A correlation in the spin-1 Ising ferromagnet in a field on the hyperhoneycomb lattice

The infinite hyperhoneycomb lattice has sites A, B, C and D in each cell (x,y,z). The bonds are A–B, A–B(0,−1,0), A–D(0,0,−1), B–C, C–D, C–D(−1,0,0) and their translates, where a bare letter means cell 0. Each site has a spin σ = +1, 0 or −1. The Boltzmann weight has a factor (5/3)^(σᵢσⱼ) for each bond and (3/2)^σᵢ for each site. Bound ⟨σᵢσⱼ⟩ on sites C and D(−1,0,0), averaged over the lattice's symmetries, in any periodic Gibbs state.

Bounds are rounded outwards (lower ones down, upper ones up), and the gaps between them come from the printed numbers.

Averaging over lattice symmetries keeps a state Gibbs. In a Gibbs state any finite set of free sites has Boltzmann probabilities given its boundary (the Dobrushin–Lanford–Ruelle equations), but the boundary's distribution is unknown. So any quantity's average lies between its least and greatest conditional mean, and terms that average to zero by symmetry may be added to it first. The tables give these conditional means, with one boundary state for each distinct row of means, and in each ⟨X⟩ is the wanted average.

Let site 0 = A be free, with the boundary 1 = B, 2 = B(0,−1,0), 3 = D(0,0,−1). Take X = (σ₀σ₁ + σ₀σ₂)/2, Y = σ₀, V = (σ₁ + σ₂ + σ₃)/3 and W = (σ₁ + σ₂)/2. By symmetry ⟨Y⟩ = ⟨V⟩ and ⟨Y⟩ = ⟨W⟩.
boundary | odds +:0:− | X | Y | V | W | X + (37/19)(Y − V) + (8/43)(Y − W) | X − (3/7)(Y − V) + (5/6)(Y − W)
+++ | 15625:2250:324 | 0.8408 | 0.8408 | 1 | 1 | 0.501 | 0.776
++0 | 625:150:36 | 589/811 | 589/811 | 2/3 | 1 | 0.791 | 0.473
++− | 25:10:4 | 7/13 | 7/13 | 1/3 | 1 | 0.852 | 0.066
+0+ | 625:150:36 | 0.363 | 589/811 | 2/3 | 1/2 | 0.521 | 0.526
+00 | 25:10:4 | 7/26 | 7/13 | 1/3 | 1/2 | 0.676 | 0.213
+0− | 9:6:4 | 5/38 | 5/19 | 0 | 1/2 | 0.600 | −0.179
+−+ | 25:10:4 | 0 | 7/13 | 1/3 | 0 | 0.500 | 0.361
+−0 | 9:6:4 | 0 | 5/19 | 0 | 0 | 0.561 | 0.107
+−− | 81:90:100 | 0 | −19/271 | −1/3 | 0 | 0.4995 | −0.171
0−+ | 9:6:4 | −5/38 | 5/19 | 0 | −1/2 | 0.523 | 0.392
0−0 | 81:90:100 | 19/542 | −19/271 | −1/3 | −1/2 | 0.628 | 0.280
0−− | 729:1350:2500 | 0.19338 | −0.38677 | −2/3 | −1/2 | 0.760 | 0.168
−−+ | 81:90:100 | 19/271 | −19/271 | −1/3 | −1 | 0.756 | 0.732
−−0 | 729:1350:2500 | 0.38677 | −0.38677 | −2/3 | −1 | 1.046 | 0.77784
−−− | 6561:20250:62500 | 0.6263 | −0.6263 | −1 | −1 | 1.424 | 0.7776
X + (37/19)(Y − V) + (8/43)(Y − W) is least at +−−, so ⟨X⟩ ≥ 0.4995. X − (3/7)(Y − V) + (5/6)(Y − W) is greatest at −−0, so ⟨X⟩ ≤ 0.7779.

Let sites 0 = D(0,0,−1) and 1 = A be free, with the boundary 2 = C(0,0,−1), 3 = C(1,0,−1), 4 = B, 5 = B(0,−1,0). Take X = (σ₀σ₂ + σ₀σ₃ + σ₁σ₄ + σ₁σ₅)/4, Y = (σ₀ + σ₁)/2 and V = (σ₂ + σ₃ + σ₄ + σ₅)/4. By symmetry ⟨Y⟩ = ⟨V⟩.
boundary | X | Y | V | X + (17/11)(Y − V) | X + (6/13)(Y − V)
++++ | 0.818236 | 0.818236 | 1 | 0.5373 | 0.73434
+++0 | 0.5719 | 0.7435 | 3/4 | 0.562 | 0.569
+++− | 0.3855 | 0.6222 | 1/2 | 0.574 | 0.442
++0− | 0.3204 | 0.4503 | 1/4 | 0.630 | 0.413
++−− | 0.4219 | 0.2540 | 0 | 0.814 | 0.539
+0+0 | 0.3278 | 0.6557 | 1/2 | 0.568 | 0.400
+0+− | 0.1513 | 0.5150 | 1/4 | 0.561 | 0.274
+00− | 0.1061 | 0.3218 | 0 | 0.603 | 0.255
+0−− | 0.2297 | 0.1111 | −1/4 | 0.788 | 0.396
+−+− | 0 | 0.349 | 0 | 0.539 | 0.161
+−0− | −0.0041 | 0.1324 | −1/4 | 0.587 | 0.172
+−−− | 0.1599 | −0.0873 | −1/2 | 0.798 | 0.350
0−0− | 0.0477 | −0.0954 | −1/2 | 0.673 | 0.234
0−−− | 0.2575 | −0.3073 | −3/4 | 0.942 | 0.462
−−−− | 0.496 | −0.496 | −1 | 1.275 | 0.729
X + (17/11)(Y − V) is least at ++++, so ⟨X⟩ ≥ 0.5373. X + (6/13)(Y − V) is greatest at ++++, so ⟨X⟩ ≤ 0.7344.

Let sites 0 = B(0,−1,0) and 1 = A be free, with the boundary 2 = A(0,−1,0), 3 = C(0,−1,0), 4 = B, 5 = D(0,0,−1). Take X = σ₀σ₁, Y = (σ₀ + σ₁)/2 and V = (σ₂ + σ₃ + σ₄ + σ₅)/4. By symmetry ⟨Y⟩ = ⟨V⟩.
boundary | X | Y | V | X + (13/8)(Y − V) | X + (5/11)(Y − V)
++++ | 0.6950 | 0.8182 | 1 | 0.3996 | 0.6124
+++0 | 0.594 | 0.744 | 3/4 | 0.584 | 0.591
+++− | 0.4370 | 0.6222 | 1/2 | 0.636 | 0.493
++0− | 0.223 | 0.450 | 1/4 | 0.548 | 0.314
++−− | −0.0127 | 0.2540 | 0 | 0.400 | 0.103
+0+0 | 0.5076 | 0.6557 | 1/2 | 0.761 | 0.578
+0+− | 0.3778 | 0.5150 | 1/4 | 0.808 | 0.498
+00− | 0.2123 | 0.3218 | 0 | 0.735 | 0.359
+0−− | 0.0455 | 0.1111 | −1/4 | 0.632 | 0.210
+−+− | 0.2985 | 0.3486 | 0 | 0.865 | 0.457
+−0− | 0.212 | 0.132 | −1/4 | 0.833 | 0.386
+−−− | 0.1406 | −0.0873 | −1/2 | 0.811 | 0.328
0−0− | 0.229 | −0.095 | −1/2 | 0.887 | 0.413
0−−− | 0.2617 | −0.3073 | −3/4 | 0.981 | 0.463
−−−− | 0.379 | −0.496 | −1 | 1.198 | 0.608
X + (13/8)(Y − V) is least at ++++, so ⟨X⟩ ≥ 0.3996. X + (5/11)(Y − V) is greatest at ++++, so ⟨X⟩ ≤ 0.6124.

Using every such identity gives a linear program for the boundary states' probabilities. Each row below adds one set of free sites, which replaces any that it contains. Gaps are relative to |⟨σᵢσⱼ⟩|, which is 0.561 at the last row's midpoint.
region added | unknowns | ⟨σᵢσⱼ⟩ ≥ | ⟨σᵢσⱼ⟩ ≤ | gap | time
each single site | 18 | 0.523 | 0.661 | 25% | 0.01 s
B(0,−1,0), A | 45 | 0.551 | 0.580 | 5.2% | 0.01 s
D(0,0,−1), A | 66 | 0.552 | 0.580 | 5.0% | 0.02 s
A, B, A(0,1,0) | 156 | 0.555 | 0.569 | 2.5% | 0.04 s
B(0,−1,0), C(0,−1,0), A | 297 | 0.5582 | 0.5654 | 1.3% | 0.1 s
B(0,−1,0), A, B, A(0,1,0) | 540 | 0.5586 | 0.5630 | 0.78% | 0.6 s
A, B, A(0,1,0), B(0,1,0), A(0,2,0) | 1,296 | 0.5587 | 0.5625 | 0.68% | 12 s

In row 5, the range is [0.0004, 0.6750] from one region and its own symmetries alone, [0.5414, 0.5776] with identities between single sites and [0.5581, 0.5654] with those between pairs. With the weight (5/3)^(σᵢσⱼ) changed to w^(σᵢσⱼ), row 5 gives [0.1991, 0.2032] at w = 6/5, [0.2944, 0.3046] at w = 4/3, [0.8835, 0.8894] at w = 5/2 and [0.3981, 0.9771] at w = 4.